From DQG towards DQG+T1+T2, one inequality at a time: HBeGeH₃ with Be–Ge at 4.4 Å, (4e, 6o)

The model geometry is C3v, with these bond lengths in Å: Be–Ge 2.21; Be–H1 1.35; Ge–H2, Ge–H3, Ge–H4 1.54. Angles: Ge–Be–H1 180°, H2–Ge–Be 113°. From there Be–Ge is set to 4.4 Å, the pieces moving rigidly. H is the Coulomb Hamiltonian of 4 electrons in the 6 natural orbitals of a ¹A′ CASSCF/cc-pVDZ solution, with 18 inner orbitals (13 a′, 5 a″) kept full. This finite model is defined by its integrals in double precision, and its lower bounds say nothing about the continuum.

Orbitals (Cs labels; main atomic weights; outer means beyond the valence shells):
1 (a′): σ(Be–H1); H1 1s 67%, Be 2s 26%
2 (a′): σ(Be–Ge); Ge 4p 43%, Be 2s 27%
3 (a′): σ*(Be–Ge); Ge 4p 32%, Be 2s 32%, Be 2p 17%
4 (a′): σ*(Be–H1); Be 2p 61%, H1 1s 22%
5 (a′), 6 (a″): partly outer

The determinant Φ with occupations |220000⟩ lies at −2092.1152 hartree. E is H's lowest singlet eigenvalue, in millihartree (mEh) from there, and −E will be called the correlation energy. Starting from the DQG lower bound, how much does each short violated inequality of type T1 or T2 buy?

Energy bounds are rounded outwards (lower ones down, upper ones up). The gaps and percentages that follow come from the printed numbers, and are rounded up where marked ≤.

⟨H⟩ is linear in the one- and two-electron density matrices (the moments), so its minimum under conditions that every state obeys is a lower bound, here certified in interval arithmetic. The minimizing moments are called the optimum. With annihilators a, occupations n = a†a and their total N, ⟨B†B⟩ ≥ 0 for any linear combination B of monomials aa (D), a†a† (Q) or a†a (G). For aaa (T1) or a†aa (T2), the three-electron terms cancel in ⟨B†B + BB†⟩ ≥ 0. The moments are spin-invariant, and obey the sum rules ⟨X(N − 4)⟩ = ⟨XS_z⟩ = 0 for X = 1 or a†a.

Full CI (65 ¹A′ functions) gives a state Ψ with the leading weights |220000⟩ 0.718, |202000⟩ 0.265, |020200⟩ 0.0045, |020020⟩ 0.0031, |020002⟩ 0.0031, |002200⟩ 0.0017 and occupations 1.966, 1.461, 0.540, 0.016, 0.008, 0.008. Ψ proves E ≤ −97.2041 and is numerically exact, so a lower bound's gap to that is its own slack. DQG gives E ≥ −97.891, a gap of 0.71% of the correlation energy, and DQG+T1+T2 gives E ≥ −97.2043 (≤ 0.00021%, in 0.7 s). Each step below finds a few monomials that expose a violation in the last optimum, imposes the condition on all their combinations (a small block of its matrix), and minimizes again. Progress is given as a share of the way from DQG to DQG+T1+T2. Moments are uncertified, and those of the DQG optimum include the occupations 1.966, 1.462, 0.538, 0.017, 0.009, 0.009.

Step 1. The optimum violates T2 on orbitals 1 [σ(Be–H1)], 2 [σ(Be–Ge)], 3 [σ*(Be–Ge)] and 4 [σ*(Be–H1)]. Take B₁ = a†₄↓a₃↑a₁↑ and B₂ = a†₁↓a₂↑a₁↑ (braces are anticommutators).
rounded mean of | Ψ | DQG
{B₁†, B₁} = n₁↑n₃↑(1−n₄↓) + (1−n₁↑)(1−n₃↑)n₄↓ = n₄↓ + n₁↑n₃↑ − n₁↑n₄↓ − n₃↑n₄↓ | 0.2693 | 0.2681
{B₂†, B₂} = n₁↑(1−n₁↓)n₂↑ + (1−n₁↑)n₁↓(1−n₂↑) | 0.0003 | 0.0000
{B₁†, B₂} = [n₁↑ + (1−n₁↑)]a†₁↓a†₃↑a₄↓a₂↑ = a†₁↓a†₃↑a₄↓a₂↑ | −0.0059 | −0.0122
In the last column B₂ has a mean square of about zero, which by Cauchy–Schwarz leaves no room for such a cross term. For B = B₁ + 14B₂, ⟨B†B + BB†⟩ = 0.2681 + 196×0.0000 − 28×0.0122 = −0.0735, against 0.1629 in Ψ. Then E ≥ −97.820, up by 0.071, and 10% of the way.

Step 2. The optimum violates T2 on orbitals 1 [σ(Be–H1)], 2 [σ(Be–Ge)] and 3 [σ*(Be–Ge)]. Take B₁ = a†₂↓a₂↑a₁↑ and B₂ = a†₁↓a₃↑a₁↑.
rounded mean of | Ψ | after step 1
{B₁†, B₁} = n₁↑n₂↑(1−n₂↓) + (1−n₁↑)(1−n₂↑)n₂↓ = n₂↓ + n₁↑n₂↑ − n₁↑n₂↓ − n₂↑n₂↓ | 0.0003 | 0.0004
{B₂†, B₂} = n₁↑(1−n₁↓)n₃↑ + (1−n₁↑)n₁↓(1−n₃↑) | 0.0003 | −0.0001
{B₁†, B₂} = −[n₁↑ + (1−n₁↑)]a†₁↓a†₂↑a₃↑a₂↓ = −a†₁↓a†₂↑a₃↑a₂↓ | −0.0001 | 0.0006
The last column's −0.0001 for B₂ is already impossible, and the cross term makes it worse. For B = B₁ − B₂, ⟨B†B + BB†⟩ = 0.0004 − 0.0001 − 2×0.0006 = −0.0009, against 0.0008 in Ψ. Then E ≥ −97.803, up by 0.017, and 13% of the way.

Step 3. The optimum violates T2 on orbitals 1 [σ(Be–H1)], 2 [σ(Be–Ge)] and 3 [σ*(Be–Ge)]. Take B₁ = a†₁↓a₂↑a₁↑ and B₂ = a†₁↓a₃↑a₁↑.
rounded mean of | Ψ | after step 2
{B₁†, B₁} = n₁↑(1−n₁↓)n₂↑ + (1−n₁↑)n₁↓(1−n₂↑) = n₁↓ − n₁↑n₁↓ + n₁↑n₂↑ − n₁↓n₂↑ | 0.0003 | 0.0004
{B₂†, B₂} = n₁↑(1−n₁↓)n₃↑ + (1−n₁↑)n₁↓(1−n₃↑) | 0.0003 | 0.0000
{B₁†, B₂} = [n₁↑(1−n₁↓) − (1−n₁↑)n₁↓]a†₂↑a₃↑ = (n₁↑ − n₁↓)a†₂↑a₃↑ | 0.0001 | 0.0009
In the last column B₂ has a mean square of about zero, which by Cauchy–Schwarz leaves no room for such a cross term. For B = B₁ − B₂, ⟨B†B + BB†⟩ = 0.0004 + 0.0000 − 2×0.0009 = −0.0014, against 0.0004 in Ψ. Then E ≥ −97.786, up by 0.017, and 15% of the way.

Step 4. The optimum violates T2 on orbitals 1 [σ(Be–H1)], 2 [σ(Be–Ge)], 3 [σ*(Be–Ge)] and 4 [σ*(Be–H1)]. Take B₁ = a†₄↓a₃↑a₂↑ and B₂ = a†₁↓a₃↑a₁↑.
rounded mean of | Ψ | after step 3
{B₁†, B₁} = n₂↑n₃↑(1−n₄↓) + (1−n₂↑)(1−n₃↑)n₄↓ = n₄↓ + n₂↑n₃↑ − n₂↑n₄↓ − n₃↑n₄↓ | 0.00035 | 0.00018
{B₂†, B₂} = n₁↑(1−n₁↓)n₃↑ + (1−n₁↑)n₁↓(1−n₃↑) | 0.00028 | 0.00002
{B₁†, B₂} = [n₃↑ + (1−n₃↑)]a†₁↓a†₂↑a₄↓a₁↑ = a†₁↓a†₂↑a₄↓a₁↑ | −0.00005 | 0.00040
In the last column the cross term's size exceeds the Cauchy–Schwarz limit √(0.00018×0.00002) = 0.00006. For B = B₁ − B₂, ⟨B†B + BB†⟩ = 0.00018 + 0.00002 − 2×0.00040 = −0.00060, against 0.00073 in Ψ. Then E ≥ −97.775, up by 0.011, and 17% of the way.

Step 5. The optimum violates T2 on orbitals 1 [σ(Be–H1)], 2 [σ(Be–Ge)], 3 [σ*(Be–Ge)] and 4 [σ*(Be–H1)]. Take B₁ = a†₄↓a₂↑a₁↑, B₂ = a†₁↓a₃↑a₂↑ and B₃ = a†₁↓a₃↑a₁↑.
rounded mean of | Ψ | after step 4
{B₁†, B₁} = n₁↑n₂↑(1−n₄↓) + (1−n₁↑)(1−n₂↑)n₄↓ = n₄↓ + n₁↑n₂↑ − n₁↑n₄↓ − n₂↑n₄↓ | 0.71965 | 0.72036
{B₂†, B₂} = (1−n₁↓)n₂↑n₃↑ + n₁↓(1−n₂↑)(1−n₃↑) | 0.00080 | 0.00055
{B₃†, B₃} = n₁↑(1−n₁↓)n₃↑ + (1−n₁↑)n₁↓(1−n₃↑) | 0.00028 | 0.00004
{B₁†, B₂} = [n₂↑ + (1−n₂↑)]a†₁↑a†₁↓a₄↓a₃↑ = a†₁↑a†₁↓a₄↓a₃↑ | −0.02069 | −0.02037
{B₁†, B₃} = [n₁↑ + (1−n₁↑)]a†₁↓a†₂↑a₄↓a₃↑ = a†₁↓a†₂↑a₄↓a₃↑ | −0.00450 | −0.00494
{B₂†, B₃} = [(1−n₁↓)n₃↑ − n₁↓(1−n₃↑)]a†₂↑a₁↑ = −(n₁↓ − n₃↑)a†₂↑a₁↑ | 0.00011 | −0.00031
For B = B₁ + 18B₂ + 18B₃, the last column gives ⟨B†B + BB†⟩ = 0.72036 + 324×0.00055 + 324×0.00004 − 36×0.02037 − 36×0.00494 − 648×0.00031 = −0.20052, against 0.23401 in Ψ. Then E ≥ −97.756, up by 0.019, and 20% of the way.

Step 6. The optimum violates T2 on orbitals 1 [σ(Be–H1)], 2 [σ(Be–Ge)], 3 [σ*(Be–Ge)] and 4 [σ*(Be–H1)]. Take B₁ = a†₄↓a₃↑a₁↑, B₂ = a†₁↓a₃↑a₂↑ and B₃ = a†₁↓a₂↑a₁↑.
rounded mean of | Ψ | after step 5
{B₁†, B₁} = n₁↑n₃↑(1−n₄↓) + (1−n₁↑)(1−n₃↑)n₄↓ = n₄↓ + n₁↑n₃↑ − n₁↑n₄↓ − n₃↑n₄↓ | 0.26931 | 0.26850
{B₂†, B₂} = (1−n₁↓)n₂↑n₃↑ + n₁↓(1−n₂↑)(1−n₃↑) | 0.00080 | 0.00058
{B₃†, B₃} = n₁↑(1−n₁↓)n₂↑ + (1−n₁↑)n₁↓(1−n₂↑) | 0.00031 | 0.00040
{B₁†, B₂} = −[n₃↑ + (1−n₃↑)]a†₁↑a†₁↓a₄↓a₂↑ = −a†₁↑a†₁↓a₄↓a₂↑ | 0.00617 | 0.00505
{B₁†, B₃} = [n₁↑ + (1−n₁↑)]a†₁↓a†₃↑a₄↓a₂↑ = a†₁↓a†₃↑a₄↓a₂↑ | −0.00589 | −0.01042
{B₂†, B₃} = −[(1−n₁↓)n₂↑ − n₁↓(1−n₂↑)]a†₃↑a₁↑ = (n₁↓ − n₂↑)a†₃↑a₁↑ | −0.00014 | 0.00051
For B = B₁ − 9B₂ + 12B₃, the last column gives ⟨B†B + BB†⟩ = 0.26850 + 81×0.00058 + 144×0.00040 − 18×0.00505 − 24×0.01042 − 216×0.00051 = −0.07806, against 0.15657 in Ψ. Then E ≥ −97.722, up by 0.034, and 25% of the way.

Step 7. The optimum violates T2 on orbitals 1 [σ(Be–H1)], 2 [σ(Be–Ge)], 3 [σ*(Be–Ge)] and 4 [σ*(Be–H1)]. Take B₁ = a†₃↓a₂↑a₁↑, B₂ = a†₄↓a₂↑a₁↑ and B₃ = a†₁↓a₃↑a₂↑.
rounded mean of | Ψ | after step 6
{B₁†, B₁} = n₁↑n₂↑(1−n₃↓) + (1−n₁↑)(1−n₂↑)n₃↓ = n₃↓ + n₁↑n₂↑ − n₁↑n₃↓ − n₂↑n₃↓ | 0.72197 | 0.72241
{B₂†, B₂} = n₁↑n₂↑(1−n₄↓) + (1−n₁↑)(1−n₂↑)n₄↓ | 0.71965 | 0.71977
{B₃†, B₃} = (1−n₁↓)n₂↑n₃↑ + n₁↓(1−n₂↑)(1−n₃↑) | 0.00080 | 0.00058
{B₁†, B₂} = −[n₁↑n₂↑ − (1−n₁↑)(1−n₂↑)]a†₄↓a₃↓ = (1 − n₁↑ − n₂↑)a†₄↓a₃↓ | −0.00002 | 0.00034
{B₁†, B₃} = [n₂↑ + (1−n₂↑)]a†₁↑a†₁↓a₃↓a₃↑ = a†₁↑a†₁↓a₃↓a₃↑ | −0.00628 | −0.01570
{B₂†, B₃} = [n₂↑ + (1−n₂↑)]a†₁↑a†₁↓a₄↓a₃↑ = a†₁↑a†₁↓a₄↓a₃↑ | −0.02069 | −0.02016
For B = B₁ + B₂ + 30B₃, the last column gives ⟨B†B + BB†⟩ = 0.72241 + 0.71977 + 900×0.00058 + 2×0.00034 − 60×0.01570 − 60×0.02016 = −0.18674, against 0.54338 in Ψ. Then E ≥ −97.675, up by 0.047, and 31% of the way.

Step 8. The optimum violates T2 on orbitals 1 [σ(Be–H1)], 2 [σ(Be–Ge)], 3 [σ*(Be–Ge)] and 4 [σ*(Be–H1)]. Take B₁ = a†₄↓a₃↑a₁↑, B₂ = a†₁↓a₂↑a₁↑ and B₃ = a†₁↓a₃↑a₁↑.
rounded mean of | Ψ | after step 7
{B₁†, B₁} = n₁↑n₃↑(1−n₄↓) + (1−n₁↑)(1−n₃↑)n₄↓ = n₄↓ + n₁↑n₃↑ − n₁↑n₄↓ − n₃↑n₄↓ | 0.26931 | 0.26964
{B₂†, B₂} = n₁↑(1−n₁↓)n₂↑ + (1−n₁↑)n₁↓(1−n₂↑) | 0.00031 | 0.00039
{B₃†, B₃} = n₁↑(1−n₁↓)n₃↑ + (1−n₁↑)n₁↓(1−n₃↑) | 0.00028 | 0.00012
{B₁†, B₂} = [n₁↑ + (1−n₁↑)]a†₁↓a†₃↑a₄↓a₂↑ = a†₁↓a†₃↑a₄↓a₂↑ | −0.00589 | −0.00977
{B₁†, B₃} = −[n₁↑n₃↑ − (1−n₁↑)(1−n₃↑)]a†₁↓a₄↓ = (1 − n₁↑ − n₃↑)a†₁↓a₄↓ | 0.00060 | 0.00344
{B₂†, B₃} = [n₁↑(1−n₁↓) − (1−n₁↑)n₁↓]a†₂↑a₃↑ = (n₁↑ − n₁↓)a†₂↑a₃↑ | 0.00014 | 0.00022
For B = B₁ + 14B₂ − 13B₃, the last column gives ⟨B†B + BB†⟩ = 0.26964 + 196×0.00039 + 169×0.00012 − 28×0.00977 − 26×0.00344 − 364×0.00022 = −0.07672, against 0.14591 in Ψ. Then E ≥ −97.657, up by 0.018, and 34% of the way.

Some later steps, taken in the same way:
step | type | the block's lowest eigenvalue | E ≥ | of the way | gap over −E
10 | T2 | −0.00016 | −97.638 | 37% | 0.45%
15 | T2 | −0.00017 | −97.603 | 42% | 0.41%
20 | T2 | −0.000074 | −97.559 | 48% | 0.37%
30 | T2 | −0.000067 | −97.446 | 65% | 0.25%
40 | T2 | −0.000018 | −97.428 | 67% | 0.23%

At step 10, withdrawing the block of step 1, 2, 3, 4, 5, 6, 7 or 8 would cost under 0.001, 0.005, under 0.001, under 0.001, 0.046, 0.027, 0.024 or 0.018 mEh. After step 40, the whole matrices still have an eigenvalue of −0.00030 in T1 and −0.00083 in T2.